The Neumann gap of a polyomino of 26 squares

· A · · B · ·
· C D E F G H
I J · K L M ·
N O · P Q R S
T U V W · X ·
· · Y · · Z ·

With ∂ψ/∂n = 0 on the boundary of these 26 unit squares, the continuum −∇² has λ₁ = 0. Bound λ₂. Refine the bounds with high-order elements.

Bounds are rounded outwards (lower ones down, upper ones up). Widths come from the printed bounds.

Let m be the mean of ψ on a square. Over adjacent pairs, Σ(m − m′)² ≤ ∫|∇ψ|², and the variance within the squares is at most ∫|∇ψ|²/π². Adding the variances between and within them gives 1/λ₂ ≤ 1/a + 1/π², where a is the gap of the squares' graph Laplacian.

Dropping CJ, FL, GM, IN, LQ, MR and NT leaves a tree. Join every pair of squares by its path. By Cauchy–Schwarz, 26/a is at most the largest total length of the paths through one link.

link | smaller side | sizes | each side's summed distances to it | total length
KP | ABCDEFGHKLM | 11, 15 | 25, 46 | 11×15 + 15×25 + 11×46 = 1046
PW | IJNOTUVWY | 9, 17 | 24, 49 | 9×17 + 17×24 + 9×49 = 1002
VW | IJNOTUVY | 8, 18 | 16, 66 | 8×18 + 18×16 + 8×66 = 960
EK | ABCDEFGH | 8, 18 | 14, 64 | 8×18 + 18×14 + 8×64 = 908
UV | IJNOTU | 6, 20 | 9, 85 | 6×20 + 20×9 + 6×85 = 810
PQ | QRSXZ | 5, 21 | 8, 69 | 5×21 + 21×8 + 5×69 = 618
OU | IJNO | 4, 22 | 4, 106 | 4×22 + 22×4 + 4×106 = 600
QR | RSXZ | 4, 22 | 4, 90 | 4×22 + 22×4 + 4×90 = 536
EF | BFGH | 4, 22 | 4, 88 | 4×22 + 22×4 + 4×88 = 528
DE | ACD | 3, 23 | 3, 90 | 3×23 + 23×3 + 3×90 = 408
JO | IJ | 2, 24 | 1, 129 | 2×24 + 24×1 + 2×129 = 330
CD | AC | 2, 24 | 1, 113 | 2×24 + 24×1 + 2×113 = 298
RX | XZ | 2, 24 | 1, 113 | 2×24 + 24×1 + 2×113 = 298
FG | GH | 2, 24 | 1, 111 | 2×24 + 24×1 + 2×111 = 294
KL | LM | 2, 24 | 1, 83 | 2×24 + 24×1 + 2×83 = 238
IJ | I | 1, 25 | 0, 153 | 25 + 153 = 178
AC | A | 1, 25 | 0, 137 | 25 + 137 = 162
XZ | Z | 1, 25 | 0, 137 | 25 + 137 = 162
GH | H | 1, 25 | 0, 135 | 25 + 135 = 160
NO | N | 1, 25 | 0, 131 | 25 + 131 = 156
RS | S | 1, 25 | 0, 115 | 25 + 115 = 140
BF | B | 1, 25 | 0, 113 | 25 + 113 = 138
TU | T | 1, 25 | 0, 113 | 25 + 113 = 138
LM | M | 1, 25 | 0, 107 | 25 + 107 = 132
VY | Y | 1, 25 | 0, 99 | 25 + 99 = 124

So a ≥ 13/523 and λ₂ ≥ 0.0247. The full Laplacian has the diagonal (1, 1, 3, 2, 3, 4, 3, 1, 2, 3, 3, 4, 3, 3, 3, 3, 3, 4, 1, 2, 3, 3, 2, 2, 1, 1). With 0.0974 taken off it, the pivots are 0.903, 0.903, 1.79, 1.35, 2.16, 2.33, 2.47, 0.498, 1.90, 1.49, 2.28, 2.61, 1.40, 2.18, 1.33, 2.22, 1.43, 1.40, 0.190, 0.816, −2.50, 3.30, 2.08, 1.38, 0.480, 0.00042. Only U's is negative, so a > 0.0974 and λ₂ ≥ 0.0964. From above, try a bilinear ψ with these corner values:

  · −14 −14   ·  11  11   ·   ·
  · −14 −12  −2   8  12  15  16
−20 −18 −13   1   7  13  15  16
−21 −20 −19   4   7  13  17  20
−21 −20 −16  −4   3  16  19  19
−21 −20 −14  −9  −4  22  22   ·
  ·   · −12 −13   ·  24  24   ·

Summed from A to Z, ∫|∇ψ|² = (16 + 46 + 120 + 886 + 406 + 154 + 40 + 6 + 28 + 166 + 144 + 216 + 64 + 6 + 60 + 382 + 592 + 112 + 24 + 6 + 160 + 496 + 436 + 144 + 66 + 24)/6 = 800, ∫ψ² = (6568 + 3988 + 7368 + 1960 + 640 + 3676 + 6826 + 8652 + 14056 + 11104 + 882 + 3708 + 7600 + 15132 + 12684 + 412 + 3706 + 9562 + 12666 + 15132 + 11104 + 4396 + 658 + 14112 + 5208 + 19056)/36 = 16738/3 and ∫ψ = −5/2. Without its mean, ψ gives λ₂ ≤ 0.144. On triangles of diameter h, Crouzeix–Raviart elements with Liu's correction, and conforming linear ones, give these lower and upper bounds:

h | edges | lower | upper | width/upper | time
1 | 176 | 0.109 | 0.146 | 25% | 20 ms
1/2 | 664 | 0.118 | 0.134 | 12% | 30 ms
1/4 | 2576 | 0.1228 | 0.1286 | 4.5% | 70 ms
1/8 | 10144 | 0.1245 | 0.1268 | 1.8% | 0.3 s (also bounding λ₃ to λ₆)

The finest mesh also proves λ₃ ≥ ρ = 0.319. For a normalized trial state u of energy Λ < ρ and a field σ with div σ = −Λu and σ·n = 0 on the walls, let η² = ∫|σ − ∇u|². Lehmann–Goerisch gives 1/λ₂ ≤ 1/Λ + ρη²/(Λ²(ρ − Λ)).

degree | triangles | η² | lower | upper Λ | width/upper | time
2 | 104 | 0.00462 | 0.1215 | 0.1289 | 5.7% | 20 ms
3 | 464, graded | 5.7×10⁻⁵ | 0.125562 | 0.1256566 | 0.075% | 50 ms
4 | 824, graded | 1.6×10⁻⁶ | 0.1256140 | 0.1256167 | 0.0021% | 0.1 s